SU(4) electrons at fillings 1/3, 2/3 and 11/10 of the n = 1 Landau level, above a metal gate

Electrons with four degenerate flavours on the infinite plane are confined to the n = 1 Landau level, with ν particles per flux quantum. Lengths are in magnetic lengths ℓ, and energies in e²/ℓ. A metal plane at distance 3 gives each charge an opposite image. The pair potential is v(r) = 1/r − 1/√(r² + 36), with transform v̂(k) = 2π(1 − exp(−6k))/k. The level's form factor is F = 1 − (1/2)x, with x = k². We bound ε, the least interaction energy per particle less the uniform mean field, over all flavour states, in this projected model.

Bounds are rounded outwards: lower ones and their terms down, and upper ones (the trial states' energies) up. Gaps and percentages come from the printed numbers.

The guiding centres Rⱼ have a structure factor s = ⟨|Σⱼ exp(ik·Rⱼ)|²⟩/N ≥ 0, averaged over angles and without the mean density's peak. Write x = k² and [f] = ∫s f exp(−x/2) dx. A particle has on average aₘ = 2ν − 2(−1)ᵐ + [Lₘ] ≥ 0 partners of relative angular momentum m, with Laguerre's Lₘ(x). Swapping a pair's flavours gives −(−1)ᵐ, so the SU(4) generators' structure factor, also nonnegative, has moments [Lₘ]′ = 15/2 − (5/4)aₘ for even m and −15/2 + (3/4)aₘ for odd m. With U = (1 − (1/2)x)² v̂/(4π), ε = ε₀ + [U]/2, where ε₀ = −½∫U exp(−x/2) dx = −0.39253, rounded down. Since s ≥ 0, any W ≤ U has [W] ≤ [U], and any Y ≥ 0 has [Y] ≥ 0. A certificate is a W whose moment the constraints bound from below. Interval arithmetic proves each inequality for all x > 0.

ν = 1/3.
W = 0.09875L₀ + 0.097L₂ + 0.013L₃ = 0.20875 − 0.233x + 0.136x²/2 − 0.013x³/6 ≤ U
Y = 0.001L₀ ≥ 0

x | 0.5 | 1 | 2.2 | 4 | 8.8 | 15
U | 0.3920 | 0.1247 | 0.0034 | 0.2500 | 1.948 | 5.454
W | 0.1090 | 0.0416 | 0.0022 | 0.2261 | 1.948 | 4.701
Y | 0.0010 | 0.0010 | 0.0010 | 0.0010 | 0.0010 | 0.0010

So [W] − [Y]′ = 0.358 − 0.4175ν + 0.1a₀ + 0.097a₂ + 0.013a₃, and ε ≥ −0.39253 + 0.10941 = −0.28312.

ν = 2/3.
W = 0.091L₀ + 0.089L₂ + 0.008L₃ = 0.188 − 0.202x + 0.113x²/2 − 0.008x³/6 ≤ U

x | 0.5 | 1 | 2.1 | 4 | 7 | 12.7
U | 0.3920 | 0.1247 | 0.0009 | 0.2500 | 1.181 | 4.016
W | 0.1010 | 0.0412 | 0.0006 | 0.1987 | 1.085 | 4.004

So [W] = 0.344 − 0.376ν + 0.091a₀ + 0.089a₂ + 0.008a₃, and ε ≥ −0.39253 + 0.04666 = −0.34587.

ν = 11/10. No short certificate was found that gains much.

Upper bounds come from Hartree–Fock states with full flavours and one partly filled. Uniform occupation f of a flavour gives its particles fε₀. Each crystal starts as named and is iterated towards self-consistency, which changes its pattern where marked.

State | ν = 1/3 | ν = 2/3 | ν = 11/10
uniform occupation | −0.1308 | −0.2616 | −0.3604
stripes | −0.2306 (period 5) | −0.3115 (period 5) | −0.3682 (period 6.6)
triangular Wigner crystal | −0.2404 | −0.3164 (of holes) | −0.3706
triangular crystal of 2-particle bubbles | −0.2366 | −0.3145 (of holes) | −0.3697 (relaxed to a honeycomb)
triangular crystal of 3-particle bubbles | −0.2053 | −0.2989 (of holes) | –

Optimized lower bounds follow, first from the pair constraints up to a given m, and last with one group of them left out.

Constraints | ν = 1/3 | ν = 2/3 | ν = 11/10 | Time
s ≥ 0 alone | −0.3926 | −0.3926 | −0.3926 | –
m ≤ 1 | −0.3926 | −0.3926 | −0.3926 | 0.03 s
m ≤ 3 | −0.2787 | −0.3457 | −0.3926 | 0.06 s
m ≤ 5 | −0.2780 | −0.3457 | −0.3926 | 0.07 s
m ≤ 7 | −0.2777 | −0.3456 | −0.3926 | 0.1 s
m ≤ 11 | −0.2774 | −0.3456 | −0.3926 | 0.1 s
m ≤ 15 | −0.2774 | −0.3455 | −0.3926 | 0.2 s
m ≤ 19 | −0.2774 | −0.3455 | −0.3926 | 0.2 s
m ≤ 18 without aₘ ≥ 0 | −0.3926 | −0.3926 | −0.3926 | –
m ≤ 19 without the flavour channel | −0.2774 | −0.3455 | −0.3926 | –

With gaps relative to the best trial energy:
At ν = 1/3, −0.2774 ≤ ε ≤ −0.2404 (15%); at maximal polarization, the pair constraints of the one partly filled flavour give ε ≥ −0.2770.
At ν = 2/3, −0.3455 ≤ ε ≤ −0.3164 (9.2%); at maximal polarization, the pair constraints of the one partly filled flavour give ε ≥ −0.3348.
At ν = 11/10, −0.3926 ≤ ε ≤ −0.3706 (5.9%); at maximal polarization, the pair constraints of the one partly filled flavour give ε ≥ −0.3711.

The first amplitudes at the relaxations' optima are uncertified, and 0 means under 0.0005. They're left out for ν = 11/10.

m | 0 | 1 | 2 | 3 | 4 | 5 | 6 | 7
pseudopotential Vₘ | 0.457 | 0.269 | 0.309 | 0.178 | 0.131 | 0.104 | 0.0856 | 0.0724
ν = 1/3: aₘ with pair constraints | 0 | 0.08 | 0 | 0 | 0 | 5.22 | 0.88 | 0
in the best trial state | 0 | 0.28 | 0 | 1.40 | 0 | 2.08 | 0 | 1.52
ν = 2/3: aₘ with pair constraints | 0 | 2.35 | 0 | 0 | 3.51 | 2.34 | 0 | 0
in the best trial state | 0 | 2.14 | 0 | 2.70 | 0 | 3.04 | 0 | 2.76